A ground-state bootstrap for a spin-½ chain with XXZ, ZX and Z terms

Each site n ∈ ℤ has a spin ½, with Pauli matrices Xₙ, Yₙ, Zₙ, and

H = Σₙ [−XₙXₙ₊₁Zₙ₊₂ + 1.5 ZₙXₙ₊₁ − Zₙ].

Without a trial state, bound ⟨ZₙZₙ₊₁⟩ and the energy per site, e, in every translation-invariant ground state.

Bounds are rounded outwards (lower ones down, upper ones up). Widths and percentages come from the printed bounds.

A ground state is stationary and no local operator A can lower its energy, so ⟨[H, A]⟩ = 0 and ⟨A†[H, A]⟩ ≥ 0. Here

[H, Xₙ] = 2i(−Yₙ + 1.5YₙXₙ₊₁ − Xₙ₋₂Xₙ₋₁Yₙ),
[H, Yₙ] = 2i(Xₙ + 1.5Zₙ₋₁Zₙ − 1.5XₙXₙ₊₁ + Xₙ₋₂Xₙ₋₁Xₙ − Xₙ₋₁ZₙZₙ₊₁ − ZₙXₙ₊₁Zₙ₊₂),
[H, Zₙ] = 2i(−1.5Zₙ₋₁Yₙ + Xₙ₋₁YₙZₙ₊₁ + YₙXₙ₊₁Zₙ₊₂).

A semidefinite program over locally translation-invariant density matrices on four spins gives only ⟨ZₙZₙ₊₁⟩ ≥ −1. Each line adds one equation, or the real part of one inequality, rescaled and with its strings translated to the origin. It was picked for its gain and brevity, from up to 12 violated ones tried at that step. Its value at the previous optimum and the program's new bound follow.
- A = Y₁: ⟨2X₁ − 3X₁X₂ + 3Z₁Z₂ + 2X₁X₂X₃ − 2X₁Z₂Z₃ − 2Z₁X₂Z₃⟩ = 0 (was −3.00), and now ⟨ZₙZₙ₊₁⟩ ≥ −0.711.
- A = 2X₁ − iY₁X₂: ⟨8X₁ + 12Z₁ − 21Z₁X₂ + 12X₁X₂Z₃ + 8X₁X₂X₄⟩ ≥ 12 (was −0.24), and now ⟨ZₙZₙ₊₁⟩ ≥ −0.595.
- A = Y₁X₂: ⟨3X₁ − 2X₁X₂ + 2Y₁Y₂ + 2Z₁Z₃ − 3Y₁Y₂X₃ − 3Z₁Z₂X₃ − 2X₁X₂X₃X₄⟩ = 0 (was 0.91), and now ⟨ZₙZₙ₊₁⟩ ≥ −0.583.
- A = 2Z₂ + Z₁X₂ + 2iZ₁Y₂: ⟨6X₁ + 8Z₁ − 29Z₁X₂ + 13X₁X₂Z₃ + 3Z₁X₂X₃ + 6Z₁X₂Z₃ + 3Z₁Y₂Y₃ + 8Z₁X₃Z₄ − 2Z₁Z₂X₃Z₄⟩ ≥ 16 (was 11.72), and now ⟨ZₙZₙ₊₁⟩ ≥ −0.559.

Starting afresh from ⟨ZₙZₙ₊₁⟩ ≤ 1:
- A = 2Z₂ − iY₁X₂ + 2iZ₁Y₂: ⟨8X₁ + 12Z₁ − 12X₁Z₂ − 12Y₁Y₂ − 57Z₁X₂ − 12X₁X₃ − 12Z₁Z₃ + 28X₁X₂Z₃ − 8Z₁Z₂Z₃ + 16Z₁X₃Z₄⟩ ≥ 24 (was −12.00), and now ⟨ZₙZₙ₊₁⟩ ≤ 0.727.
- A = Y₁: ⟨2X₁ − 3X₁X₂ + 3Z₁Z₂ + 2X₁X₂X₃ − 2X₁Z₂Z₃ − 2Z₁X₂Z₃⟩ = 0 (was 1.35), and now ⟨ZₙZₙ₊₁⟩ ≤ 0.689.
- A = Z₁Y₂X₃: ⟨Y₁Z₂Y₃ − Z₁X₂X₃ + Z₁Y₂Y₃ + Z₁Z₂Z₄⟩ = 0 (was −0.66), and now ⟨ZₙZₙ₊₁⟩ ≤ 0.664.
- A = Y₁Z₂: ⟨3Z₁Z₂Z₃ + 2X₁X₂X₃Z₄ + 2Y₁Y₂X₃Z₄⟩ = 0 (was 1.29), and now ⟨ZₙZₙ₊₁⟩ ≤ 0.627.

Starting afresh from e ≤ 1.915:
- A = X₁ − 2X₁X₂ − 2iY₁X₂: ⟨32X₁ + 46Z₁ − 16X₁X₂ − 71Z₁X₂ − 16Z₁Z₂ + 34X₁X₂Z₃ + 24Z₁Z₂X₃ + 8X₁X₂X₄ − 8X₁X₂Z₃X₄⟩ ≥ 28 (was −129.05), and now e ≤ 0.130.
- A = X₁Y₂ − 2iX₁Z₂: ⟨12Z₁ + 8X₁Z₂ + 5Z₁X₂ + 8X₁Z₃ + 32X₁X₂Z₃ + 8X₁X₂Z₃X₄⟩ ≥ 0 (was −31.95), and now e ≤ −0.020.
- A = Z₂ + iZ₁Y₂: ⟨Z₁ − 6Z₁X₂ + 3X₁X₂Z₃ + 2Z₁X₃Z₄⟩ ≥ 3 (was −0.63), and now e ≤ −0.272.

The state may be averaged over complex conjugation and over the Pauli strings that commute with H, which settles many equations. With the remaining ones that fit the window (for single strings A within it), and the inequalities of all A on k adjacent spins, the bounds are as follows. Widths are those of e, relative to the estimate |e| ≈ 1.90426 from the trial state below.

spins | k | equations | ⟨ZₙZₙ₊₁⟩ | e | width / |e| | time
3 | 1 | 1 | −0.747 to 0.783 | −2.021 to −0.048 | 104% | 0.06 s
4 | 2 | 6 | −0.394 to 0.457 | −1.914 to −0.874 | 55% | 0.1 s
5 | 3 | 28 | −0.015 to 0.394 | −1.9065 to −1.427 | 25% | 2 s
6 | 3 | 121 | 0.207 to 0.390 | −1.9065 to −1.680 | 12% | 27 s

A matrix-product state of bond dimension 32 has ⟨ZₙZₙ₊₁⟩ = 0.3875 and proves e ≤ −1.90426. On five spins:

conditions | ⟨ZₙZₙ₊₁⟩
equations only | −0.538 to 0.549
equations, k = 1 | −0.498 to 0.455
equations, k = 2 | −0.316 to 0.409
equations, k = 3 | −0.015 to 0.394
e ≤ −1.90426 only | 0.331 to 0.430
equations, k = 3, e ≤ −1.90426 | 0.374 to 0.390

The interval from commutators, of width 0.409, is 4.1 times wider than the one from the trial energy, of width 0.099. On five spins positivity alone gives e ≥ −1.9065, and commutators add nothing to these digits. Without a trial state, the best bounds are 0.207 ≤ ⟨ZₙZₙ₊₁⟩ ≤ 0.390 and −1.9065 ≤ e ≤ −1.680. They come from the first table's row for six spins. The programs' certificates are not printed.